A dilute two-dimensional Bose gas with three repulsive steps

Spinless bosons fill the plane, with ħ = mass = 1 and a pair potential v(r) that is 36 up to r = 0.3, 25 up to r = 0.6, 16 up to r = 1 and 0 beyond. We bound the ground-state energy per particle, e, in the thermodynamic limit, at the densities n = 0.0002, n = 0.000005, n = 5×10⁻²³ and n = 10⁻⁵³.

Bounds on e are rounded outwards (lower ones down, upper ones up), and the gaps between them come from the printed numbers. Each k² is rounded down.

Solve ∇²f = vf outwards, with I₀(κr) and K₀(κr), κ = √v: κ = 6 gives f′/f = 3.972 at r = 0.3, κ = 5 gives f′/f = 4.101 at r = 0.6 and κ = 4 gives f′/f = 3.496 at r = 1. Matching ln(r/a) gives the scattering length a = exp(−1/3.496) = 0.7512. Energies marked * are in units of the dilute limit, 2πn/|ln na²|.

Dyson's lemma. If −∇²f + vf = k²f has f > 0 and f′ ≥ 0 up to R, then integrating along rays in the other particles' Voronoi cells gives H ≥ k²X/2, where X counts the particles with a neighbour within R. The others form a packing, so their share is at most 2/(√3 nR²) (Thue), and e ≥ k²(1 − share)/2.

From above, take such an f with f′(b) just above 0, scaled to 1 from b on. Its product over pairs has e = (n/2)∫g(v − ½∇²ln f) (Jackson–Feenberg). The bracket is nonnegative, and as f ≤ 1 the pair distribution obeys g ≤ f²/(1 − h)², with h = n∫(1 − f²). So e ≤ e₂/(1 − h)², where e₂ = (n/2)∫(f′² + vf²).

Quantity | n = 0.0002 | n = 0.000005 | n = 5×10⁻²³ | n = 10⁻⁵³
na² | 0.000113 | 2.82×10⁻⁶ | 2.82×10⁻²³ | 5.64×10⁻⁵⁴
R | 110 | 690 | 2.1×10¹¹ | 4.7×10²⁶
k² | 0.0000386 | 6.88×10⁻⁷ | 1.77×10⁻²⁴ | 1.48×10⁻⁵⁵
packed share | 0.4771 | 0.485 | 0.524 | 0.5227
e* ≥ | 0.0729 | 0.0720 | 0.0696 | 0.0689
b | 30 | 200 | 6×10¹⁰ | 1.5×10²⁶
h | 0.07993 | 0.0586 | 0.01137 | 0.005884
e₂* | 1.30603 | 1.1908 | 1.04430 | 1.016437
e* ≤ | 1.5429 | 1.3437 | 1.0685 | 1.0286

Cells (Lieb–Yngvason). In Neumann cells of side ℓ, keep a share η of the kinetic energy, with gap Δ = ηπ²/(2ℓ²), and turn the rest into UX, with U = (1 − η)k²/2. In the constant state |0⟩ of p particles, let q be the chance that a pair is within R, and q₀ ≤ 1 its value without walls. Then ⟨X⟩ ≥ x = p(q/q₀)(1 − (1 − q₀)^(p−1)), and counting pairs gives ⟨X²⟩/⟨X⟩ ≤ w = min(p, p(p − 1)q[2 + (p − 2)(4q₀ + (p − 3)q)]/x). Since X ≥ X|0⟩⟨0|X/⟨X⟩, the cell's energy Eₚ is at least the smaller root of E² − (Δ + Uw)E + ΔUx, and E₁ = 0. If Eₚ ≥ μp − c up to a p at which Eₚ ≥ μp, superadditivity extends that to all p, and e ≥ μ − c/(nℓ²). The tables show a few p, and their x, w and Eₚ* use unrounded inputs.

n = 0.0002: ℓ = 99, R = 33, k² = 0.000595 and η = 0.66 give Δ* = 2.40, U* = 0.732 and q = 0.2565. Take μ* = 0.2112.
p | 2 | 3 | 5
x | 0.5129 | 1.270 | 3.014
w | 2.000 | 3.000 | 5.000
Eₚ* | 0.2494 | 0.5520 | 1.060
Eₚ* − μ*p | −0.173 | −0.0816 | 0.004
The worst of all p ≤ 5 is p = 1, so e* ≥ 0.2112 − 0.2112/1.9602, which certifies 0.103.

n = 0.000005: ℓ = 630, R = 200, k² = 0.0000102 and η = 0.6 give Δ* = 3.03, U* = 0.830 and q = 0.2364. Take μ* = 0.2469.
p | 2 | 3 | 5
x | 0.4727 | 1.194 | 2.919
w | 2.000 | 3.000 | 5.000
Eₚ* | 0.2690 | 0.6119 | 1.236
Eₚ* − μ*p | −0.2248 | −0.1288 | 0.0015
The worst of all p ≤ 5 is p = 1, so e* ≥ 0.2469 − 0.2469/1.9845, which certifies 0.122.

n = 5×10⁻²³: ℓ = 2.1×10¹¹, R = 7×10¹⁰, k² = 1.66×10⁻²³ and η = 0.3 give Δ* = 5.55, U* = 0.960 and q = 0.2565. Take μ* = 0.3834.
p | 2 | 4 | 6
x | 0.5129 | 2.128 | 3.893
w | 2.000 | 4.000 | 6.000
Eₚ* | 0.3858 | 1.423 | 2.303
Eₚ* − μ*p | −0.381 | −0.1106 | 0.0026
The worst of all p ≤ 6 is p = 1, so e* ≥ 0.3834 − 0.3834/2.205, which certifies 0.209.

n = 10⁻⁵³: ℓ = 5.2×10²⁶, R = 1.3×10²⁶, k² = 1.98×10⁻⁵⁴ and η = 0.32 give Δ* = 11.4, U* = 1.31 and q = 0.1566. Take μ* = 0.5347.
p | 2 | 6 | 9
x | 0.3133 | 3.182 | 5.930
w | 2.000 | 6.000 | 9.000
Eₚ* | 0.3428 | 2.910 | 4.827
Eₚ* − μ*p | −0.7266 | −0.2982 | 0.0147
The worst of all p ≤ 9 is p = 2, so e* ≥ 0.5347 − 0.7266/2.704, which certifies 0.265.

Result | n = 0.0002 | n = 0.000005 | n = 5×10⁻²³ | n = 10⁻⁵³
e* ≥, cells reoptimized for Temple's Ux(Δ − Uw)/(Δ − Ux) | 0.0804 | 0.0854 | 0.185 | 0.242
best gap/upper bound | 93% | 91% | 80% | 74%